Three proposed lower bounds for three attracting masses, 2, 3 and 5

In the 3D continuum (ħ = 1), three particles with masses 2, 3 and 5 have
H = p₁²/4 + p₂²/6 + p₃²/10 − 1/r₁₂ − 2/r₁₃ − 3/r₂₃.
E is the bottom of the spectrum at zero total momentum.
Test these claims.
(a) Replace each −g/r by its tangent in r², −3g/(2d) + gr²/(2d³), with g/d³ = 2mᵢmⱼ. All six modes then have frequency √20, so E ≥ 3√20 − 1.5·(12^(1/3) + 80^(1/3) + 270^(1/3)).
(b) The local energy of exp(−1.2r₁₂ − 20r₁₃/7 − 45r₂₃/8) is −6661/560 − (12/7)·cos θ₁ − (9/4)·cos θ₂ − (45/14)·cos θ₃, with θᵢ the angle at i. A triangle's cosines sum to at most 3/2, at 60°, so E ≥ −6661/560 − (12/7 + 9/4 + 45/14)/2.
(c) The local energy of exp(−0.6r₁₂ − 10r₁₃/7 − 45r₂₃/16) is at least its value for a large triangle, where the 1/r terms vanish and no cosine exceeds 1: E ≥ (−0.6 − 20/7 − 135/16 − 12/7 − 9/4 − 45/14)/4.

Final and intermediate bounds are rounded outwards (lower ones down, upper ones up) unless marked otherwise, with their coefficients rounded in the safe direction. The gap comes from the printed bounds.

1. A trial state. Any state's mean energy bounds E from above. Put r₁₂ = x + y, r₁₃ = x + z, r₂₃ = y + z, with volume r₁₂r₁₃r₂₃ dx dy dz. For the weight exp(−αx − βy − γz), let Π = αβγ. In units of 1/Π³, the overlap (the integral of 1) is 2(α + β + γ)(αβ + αγ + βγ) − 4Π, and the integral of 1/r₁₂ is 2α²β² + (α + β + γ)Π. By parts, ψ = e^(−F) has ⟨p²⟩ = ⟨∇²F⟩/2. Take ψ = exp(−r₁₂/2 − r₁₃ − 2r₂₃).
ψ² has (α, β, γ) = (3, 5, 6), Π = 90 and overlap 2·14·63 − 4·90 = 1404. 1/r₁₂ gives 2·15² + 1260 = 1710, 1/r₁₃ gives 2·18² + 1260 = 1908 and 1/r₂₃ gives 2·30² + 1260 = 3060.
Then p₁² gives (1/2)·1710 + 1908 = 2763, p₂² gives (1/2)·1710 + 2·3060 = 6975 and p₃² gives 1908 + 2·3060 = 8028. The kinetic energy is (1/4)·2763 + (1/6)·6975 + 0.1·8028 = 2656.05 and the net attraction is 1710 + 2·1908 + 3·3060 = 14706.
Multiplying the exponents by λ gives ⟨H⟩ ≤ 1.8918λ² − 10.474λ. At λ ≈ 2.768, E ≤ −10.474²/(4·1.8918) ≤ −14.49.

2. A bound that holds. Each of these momenta is conjugate to its pair's separation, and is squared using p₁ + p₂ + p₃ = 0:
k₁₂ = 3p₁/4 − p₂/4, k₁₂² = 3p₁²/4 + p₂²/4 − 3p₃²/16
k₁₃ = 0.8p₁ − p₃/5, k₁₃² = 0.8p₁² − 0.16p₂² + p₃²/5
k₂₃ = 0.7p₂ − 0.3p₃, k₂₃² = −0.21p₁² + 0.7p₂² + 0.3p₃²
The kinetic energy is at least 2k₁₂²/15 + 95k₁₃²/376 + 35k₂₃²/141, term by term:
p₁²: (3/4)(2/15) + 0.8·(95/376) − 0.21·(35/141) = 1/4
p₂²: (1/4)(2/15) − 0.16·(95/376) + 0.7·(35/141) = 1/6
p₃²: −(3/16)(2/15) + 0.2·(95/376) + 0.3·(35/141) = 0.1
As ak² − g/r ≥ −g²/(4a), E ≥ −(1/(2/15) + 4/(95/376) + 9/(35/141))/4 ≥ −14.90.

3. The claims.
(a) comes to −6.18 (rounded down), and is false: the trial state lies at least 8.31 below it. −1/r is concave in r², so its tangents lie above it, and the number is an upper bound.
(b) comes to −15.48 (rounded up). That's true, as E ≥ −14.90, but the argument fails. With unequal weights the equilateral triangle isn't the worst: the cosine terms reach ((45/14)·(9/4)/(12/7) + (45/14)·(12/7)/(9/4) + (9/4)·(12/7)/(45/14))/2 ≈ 3.934, not 3.589.
(c) comes to −4.77 (rounded down), and is false: the trial state lies at least 9.72 below it. Those exponents are half the cusp values, so −1/(2r₁₂) − 1/r₁₃ − 3/(2r₂₃) is left over and the local energy has no lower bound.

Result: −14.90 ≤ E ≤ −14.49. The gap is 2.8% of the trial state's total binding, 14.49.